Rydberg blockade on a king's graph with vacancies (13 atoms), at detuning Δ = 1.5

13 atoms sit on a square grid of spacing 1 (dots are empty):
  1  2  .  3
  4  .  5  .
  6  7  8  9
 10 11 12 13
A radius of 1.6 blockades 26 pairs. No such pair may be doubly excited. In units of half the Rabi frequency, H = −Σ σˣᵢ − Δk on the allowed configurations, where k counts excited atoms and Δ = 1.5. Bound the lowest energy E₀.

Bounds, including those on Hψ/ψ, ⟨k⟩ and the cliques' levels, are rounded outwards (lower ones down, upper ones up). Widths come from the printed bounds.

Keeping the blockade only inside the cliques {1,2,4}, {3,5}, {6,7,10,11}, {8,9,12,13} enlarges the space, which can only lower the energy. Each clique is then a superatom whose drive grows as √size, with lowest level −(1.5 + √(2.25 + 4×4))/2 > −2.887, −(1.5 + √(2.25 + 4×3))/2 > −2.638 and −(1.5 + √(2.25 + 4×2))/2 > −2.351, so E₀ ≥ −2×2.887 − 2.638 − 2.351 = −10.763.

Off-diagonal elements are ≤ 0, so E₀ ≥ min Hψ/ψ for any ψ > 0 (Barta). The N(k) configurations with k excitations leave at most F(k) atoms free to be excited. Take ψ = 0.72ᵏ. Then Hψ/ψ (last column) is lowest for an excited set that leaves the most free:
k | N | such a set | its free atoms | F | −k/0.72 − 1.5k − 0.72F ≥
0 | 1 | {} | {1…13} | 13 | −9.36
1 | 13 | {3} | {1,2,4,6…13} | 11 | −10.81
2 | 52 | {1,3} | {6…13} | 8 | −11.54
3 | 78 | {1,3,6} | {8,9,12,13} | 4 | −11.55
4 | 38 | {1,3,6,8} | {} | 0 | −11.56
So this ψ gives E₀ ≥ −11.56. From above, ψ = 0.95ᵏ weights the rows by N×0.9025ᵏ ≈ 1, 11.7, 42.4, 57.3, 25.2. The unrounded weights give ⟨k⟩ ≥ 2.683, so E₀ ≤ −(1.5 + 2/0.95)⟨k⟩ ≤ −9.67.

Now let ψ be any function of k. Barta gives E₀ ≥ −11.46 if every ratio r(k) = ψ(k+1)/ψ(k) has F(k)r(k) ≤ 11.46 − 1.5k − k/r(k−1). Rounding each down:
  r(0) = 11.46/13 → 0.881
  r(1) = (11.46 − 1.5 − 1/0.881)/11 → 0.802
  r(2) = (11.46 − 3 − 2/0.802)/8 → 0.745
  r(3) = (11.46 − 4.5 − 3/0.745)/4 → 0.733
and finally 11.46 − 6 − 4/0.733 ≈ 0.0030 ≥ 0. This is a tridiagonal eigenproblem with squared off-diagonals (k+1)F(k) = 13, 22, 24, 16. Rayleigh's upper bound replaces F(k) by its mean (k+1)N(k+1)/N(k), giving 13, 2²×52/13 ≈ 16.0, 3²×78/52 ≈ 13.5, 4²×38/78 ≈ 7.79.

Or each excited atom brings its own factor:
atoms | neighbours | factor | true occupation ≈
3 | 3: {5} | 1.2 | 0.71
1 | 1: {2,4} | 0.88 | 0.33
2 | 2: {1,4,5} | 0.88 | 0.25
10 | 10: {6,7,11} | 0.73 | 0.33
13 | 13: {8,9,12} | 0.73 | 0.27
4 | 4: {1,2,6,7} | 0.88 | 0.11
6 | 6: {4,7,10,11} | 0.73 | 0.17
9 | 9: {5,8,12,13} | 0.72 | 0.20
5 | 5: {2,3,7,8,9} | 1.14 | 0.05
11 | 11: {6,7,8,10,12} | 0.73 | 0.11
12 | 12: {7,8,9,11,13} | 0.73 | 0.11
8 | 8: {5,7,9,11,12,13} | 0.71 | 0.08
7 | 7: {4,5,6,8,10,11,12} | 0.72 | 0.06
Of the 182 configurations, none is worse than the first of these three:
  none excited, all free: −3×0.88 − 1.2 − 1.14 − 5×0.73 − 2×0.72 − 0.71 ≥ −10.780
  {1} excited, {3,5…13} free: −1.5 − 1/0.88 − 1.2 − 1.14 − 5×0.73 − 2×0.72 − 0.71 ≥ −10.777
  {3} excited, {1,2,4,6…13} free: −1.5 − 1/1.2 − 3×0.88 − 5×0.73 − 2×0.72 − 0.71 ≥ −10.774
So E₀ ≥ −10.780, against −11.56 with one factor.

Barta's and Rayleigh's bounds, each optimized separately, with parameters counted after symmetry and widths relative to the 4.0789 that driving provably gains below −6:
  ψ(k), from the two tridiagonal eigenvalues (4 parameters): [−11.4569, −9.6990], 43%
  a factor per excited atom (13 parameters): [−10.7597, −10.0387], 18%
  × a function of k (16 parameters): [−10.6710, −10.0412], 15%
  × a factor per free atom (25 parameters): [−10.2476, −10.0768], 4.2%
  × pair factors at distance 2 in the blockade graph (48 parameters, 0.1 s): [−10.1810, −10.0776], 2.5%
  eigenvector (all 182 configurations): [−10.0790, −10.0789]

Eigenvectors also give E₀ ≥ −9.3923 at Δ = 1.25 and −10.7977 at 1.75. By concavity in Δ, the ground state's ⟨k⟩ lies between 4(10.0789 − 9.3923) = 2.7464 and 4(10.7977 − 10.0789) = 2.8752.